Ground-space overlaps and the gap of a 4-state chain with a matrix-product ground state

On an infinite chain with the states |0⟩, |1⟩, |2⟩, |3⟩, Ω has amplitudes ⋯A(s₁)A(s₂)⋯, where
A(0) = [[2,0], [0,0]]
A(1) = [[1,0], [0,1]]
A(2) = [[0,2], [0,0]]
A(3) = [[0,3], [3,0]]
In H = Σhᵢ, each h projects 2 adjacent sites on the kernel of their density matrix in Ω. Bound the bulk gap Δ.

All bounds are rounded outwards (lower ones down, upper ones up). Percentages come from the printed bounds.

The entries of A(s₁)A(s₂) give the 2-site states that occur in Ω:
(1,1): 4|00⟩ + 2|01⟩ + 2|10⟩ + |11⟩ + 6|23⟩ + 9|33⟩
(1,2): 4|02⟩ + 6|03⟩ + 2|12⟩ + 3|13⟩ + 2|21⟩ + 3|31⟩
(2,1): 3|13⟩ + 6|30⟩ + 3|31⟩
(2,2): |11⟩ + 6|32⟩ + 9|33⟩
They span 4 of 16 dimensions. Products of length 1 span all 2×2 matrices and 2 sites have exactly 4 zero-energy states. So on any longer stretch those differ only by their end indices, and Ω is the infinite chain's only one.

Lower bounds. Let εₘ be the least nonzero level of m consecutive terms with open ends. Terms more than 1 apart commute, so their products are ≥ 0, and ‖h‖ ≤ 1. Squaring the block and adding its translates, as Knabe did, then gives Δ ≥ (mεₘ − 1)/(m − 1), which no length below makes positive. A semidefinite program also finds a γ for which H² − γH splits into positive m-term pieces and positive distant products, so Δ ≥ γ.
m | largest matrix | εₘ ≥ | unknowns in the program | γ | seconds
2 | 31 | 0.2453 | 32 | fails (≈ −0.017) | 0.04
3 | 127 | 0.2209 | 872 | 0.0367 | 1
4 | 511 | 0.1500 | – | not run | 0.3

The transfer map E(X) = ΣA(s)XA(s)ᵀ is [[5,13], [9,1]] on X₁₁,X₂₂ and [[1,9], [9,1]] on X₁₂,X₂₁. From (x + 8)²(x − 10)(x − 14) = 0 its top eigenvalue is λ = 14, with left eigenvector L = diag(1, 1) and right R = diag(13, 9). The next in modulus is 10, so the correlation length is 2.97.

Inner products of n-site ground states are entries of Eⁿ, here block by block:
E²: [[142,78], [54,118]]; [[82,18], [18,82]]
E³: [[1412,1924], [1332,820]]; [[244,756], [756,244]]
E⁴: [[24376,20280], [14040,18136]]; [[7048,2952], [2952,7048]]
They fix δ = ‖G_XY G_YZ − G_XYZ‖, where G projects on the zero-energy states of adjacent stretches X, Y, Z. Following Fannes, Nachtergaele and Werner, cover the chain by blocks XY of m terms, s = |X| = |Z| sites apart. Each is at least εₘ(1 − G), and those projectors add up to an operator with gap at least 1 − 2δ. Averaging over the s placements gives Δ ≥ (s/m)εₘ(1 − 2δ):
2+1+2 sites: δ ≤ 0.761, no bound
2+2+2 sites: δ ≤ 0.428, Δ ≥ (2/3)·0.2209·0.144 ≥ 0.0212
3+2+3 sites: δ ≤ 0.469, Δ ≥ (3/4)·0.1500·0.062 ≥ 0.00697
Nachtergaele's martingale method instead sorts an excitation by the leftmost site Z at which it leaves the ground space. If YZ has n sites and m terms, X is infinite and δ√n < 1, then Δ ≥ εₘ(1 − δ√n)²/m:
∞+2+1 sites: δ ≤ 0.407, δ√3 ≤ 0.705, Δ ≥ 0.2453·0.295²/2 ≥ 0.0106
∞+3+1 sites: δ ≤ 0.314, δ√4 ≤ 0.628, Δ ≥ 0.2209·0.372²/3 ≥ 0.0101
∞+4+1 sites: δ ≤ 0.192, δ√5 ≤ 0.43, Δ ≥ 0.1500·0.57²/4 ≥ 0.0121

One site has density matrix [[26,13,0,0], [13,11,0,0], [0,0,18,27], [0,0,27,99]]/154. A single mode Σₓe^(ikx)(Oₓ − ⟨O⟩)Ω is orthogonal to Ω, so Δ is at most its energy f/S, where f and S are the Fourier sums over all x of ⟨O₀†HOₓ⟩ and of the connected Cₓ = ⟨O₀†Oₓ⟩. Cₓ and S come from unrounded values. The 9 best distinct bounds from the |s⟩⟨t|, with k the best multiple of π/2 or π/3 for each O:
O | ⟨O⟩ | C₀, C₁, C₂ | f | k | S | Δ ≤
|0⟩⟨0| | 13/77 | 832/5929, 117/5929, −0.0113 | 0.15252 + 0.068106 cos k | 2π/3 | 0.14406 | 0.823
|0⟩⟨1| | 13/154 | 0.0643, 0.00493, −0.00282 | 0.0692 + 0.0349 cos k | 2π/3 | 0.0652 | 0.794
|0⟩⟨2| | 0 | 9/77, 0, 0 | 0.115 − 0.00393 cos k | 0 | 9/77 | 0.951
|0⟩⟨3| | 0 | 9/14, 0, 0.0698 | 0.633 + 0.141 cos k | π | 513/616 | 0.591
|2⟩⟨2| | 9/77 | 612/5929, −81/5929, 0.00781 | 815/5929 − (5/1078) cos k | π | 90/539 | 337/396
|2⟩⟨3| | 27/154 | 0.612, −0.0307, 0.0176 | 0.8700 + 0.2298 cos k | π | 0.7556 | 0.848
|3⟩⟨0| | 0 | 13/77, 0, 0.0698 | 0.0602 − (52/4851) cos k | 0 | 0.480 | 0.104
|3⟩⟨1| | 0 | 1/14, 9/196, 45/1372 | 0.02857 + 0.009016 cos k | 0 | 11/28 | 0.0957
|3⟩⟨2| | 27/154 | 0.0861, −0.0307, 0.0176 | 670/10241 − (5/539) cos k | π | 45/196 | 68/209
Optimizing a plane wave of one tensor that replaces the A's on 1, 2, 3, 4 sites (12, 48, 192, 768 parameters, 4 s) gives Δ ≤ 0.0433, 0.0429, 0.0428, 0.0428 at k = 0.

So 0.0367 ≤ Δ ≤ 0.0428, a width of 14% of the upper bound. Overlapping blocks reach 50% of the upper bound, and the martingale method 28%.